Twelve quantum particles joined as a ladder with six rungs: bounds from springs

Twelve distinguishable particles of mass 1 move in the one-dimensional continuum at zero total momentum. They are bonded along 1–2, 1–7, 2–3, 2–8, 3–4, 3–9, 4–5, 4–10, 5–6, 5–11, 6–12, 7–8, 8–9, 9–10, 10–11, 11–12, and H = Σpᵢ²/2mᵢ + Σ_bonds v(r), with ħ = 1. Bound the ground-state energy E for v = ln r and v = r^(3/2).

Bounds are rounded outwards (lower ones down, upper ones up), and the constants in their formulas in the safe direction. Percentages come from the printed numbers.

If the kinetic energy is at least Σap², with each p conjugate to its bond, then E is at least the sum of the lowest levels e(a) of ap² + v. The naive split divides each particle's 1/2m equally among its bonds. Any springs kr²/2 on the bonds give a split that wastes nothing: if their ground state has ⟨r²⟩ = (1/2)D on a bond, then a = kD²/2 and p = Σₗ⟨rₗ·r⟩pₗ/⟨r²⟩ (optimized Hall–Post). In the tables D, a and e are rounded down in turn, and sums count each bond of a row. For k = 1 the normal modes' z = ω² solve (z − 1)(z − 2)²(z − 3)²(z − 4)(z − 5)(z² − 4z + 1)(z² − 8z + 13) = 0, and are 0.268, 1, 2, 2, 2.27, 3, 3, 3.73, 4, 5, 5.73, so Σω = ΣD ≈ 17.88.
bonds | naive a | D | a
1–2, 5–6, 7–8, 11–12 | 1/4 + 1/6 = 5/12 | 1.158175 | 0.670684
1–7, 6–12 | 1/4 + 1/4 = 1/2 | 1.197260 | 0.716715
2–3, 4–5, 8–9, 10–11 | 1/6 + 1/6 = 1/3 | 1.104657 | 0.610133
2–8, 5–11 | 1/6 + 1/6 = 1/3 | 1.061079 | 0.562944
3–4, 9–10 | 1/6 + 1/6 = 1/3 | 1.100072 | 0.605079
3–9, 4–10 | 1/6 + 1/6 = 1/3 | 1.055035 | 0.556549

For v = ln r, scaling gives e(a) ≥ −0.529838 + (ln a)/2. The best springs obey k ∝ 1/D, solved by iteration (0.1 s) and rounded.
bond | naive e | e at k = 1 | tuned k | D | a | e
1–2 (×4) | −0.9676 | −0.7296 | 0.86 | 1.24396 | 0.66539 | −0.7336
1–7 (×2) | −0.8765 | −0.6964 | 0.81 | 1.31518 | 0.70052 | −0.7079
2–3 (×4) | −1.0792 | −0.7769 | 0.94 | 1.13675 | 0.60733 | −0.7792
2–8 (×2) | −1.0792 | −0.8172 | 0.98 | 1.09076 | 0.58298 | −0.7997
3–4 (×2) | −1.0792 | −0.7811 | 0.95 | 1.12454 | 0.60068 | −0.7847
3–9 (×2) | −1.0792 | −0.8229 | 1 | 1.06705 | 0.56929 | −0.8116
Summing over bonds gives E ≥ −16.4154 (naive), −12.2612 (k = 1) and −12.2590 (tuned k). Parabolas α + 3.5 kr²/2 that touch v lie above it, so envelope theory gives Σα + (1/2)Σω ≤ −17.3144 + 8.5464 × √3.5, and E ≤ −1.3255. A Gaussian with variances sD has ⟨H⟩ ≤ 2.1366/s + 8 ln s − 8.9268, so E ≤ −11.4886 at s = 0.267. Write it as exp(−ρ²/4s). Any function of this hyperradius ρ sees at most −0.77695∇² + 16 ln ρ − 27.360 in 11 dimensions, the operator that reproduces those terms, so E ≤ −11.6059.
Thus −12.2590 ≤ E ≤ −11.6059. Relative to ⟨T⟩ = 8, the three splits fall short by 60%, 8.2% and 8.2%, and the envelope misses by 129%. Tuning the springs closes under 1% of the gap left at k = 1.

For v = r^(3/2), scaling gives e(a) ≥ 1.00118 a^(3/7). The best springs obey k ∝ 1/D^(1/4), solved by iteration (0.1 s) and rounded.
bond | naive e | e at k = 1 | tuned k | D | a | e
1–2 (×4) | 0.687 | 0.843650 | 0.97 | 1.173891 | 0.668339 | 0.842385
1–7 (×2) | 0.743 | 0.867996 | 0.97 | 1.214821 | 0.715758 | 0.867499
2–3 (×4) | 0.625 | 0.810123 | 0.99 | 1.109884 | 0.609762 | 0.809912
2–8 (×2) | 0.625 | 0.782651 | 1 | 1.065383 | 0.567520 | 0.785372
3–4 (×2) | 0.625 | 0.807240 | 0.99 | 1.104684 | 0.604061 | 0.806658
3–9 (×2) | 0.625 | 0.778829 | 1 | 1.057140 | 0.558772 | 0.780160
Summing over bonds gives E ≥ 10.484 (naive), 13.088524 (k = 1) and 13.088566 (tuned k). Parabolas α + 1.91 kr²/2 that touch v lie above it, so envelope theory gives Σα + (1/2)Σω ≤ 2.030 + 8.870 × √1.91, and E ≤ 14.289. A Gaussian with variances sD has ⟨H⟩ ≤ 2.21737/s + 15.0406 s^(3/4), so E ≤ 13.108 at s = 0.395. Functions of its hyperradius see at most −0.806317∇² + 2.53224 ρ^(3/2) in 11 dimensions, so E ≤ 13.104.
Thus 13.088566 ≤ E ≤ 13.104. Relative to the best upper bound, the three splits fall short by 20%, 0.12% and 0.12%, and the envelope misses by 9.0%. Tuning the springs closes under 1% of the gap left at k = 1.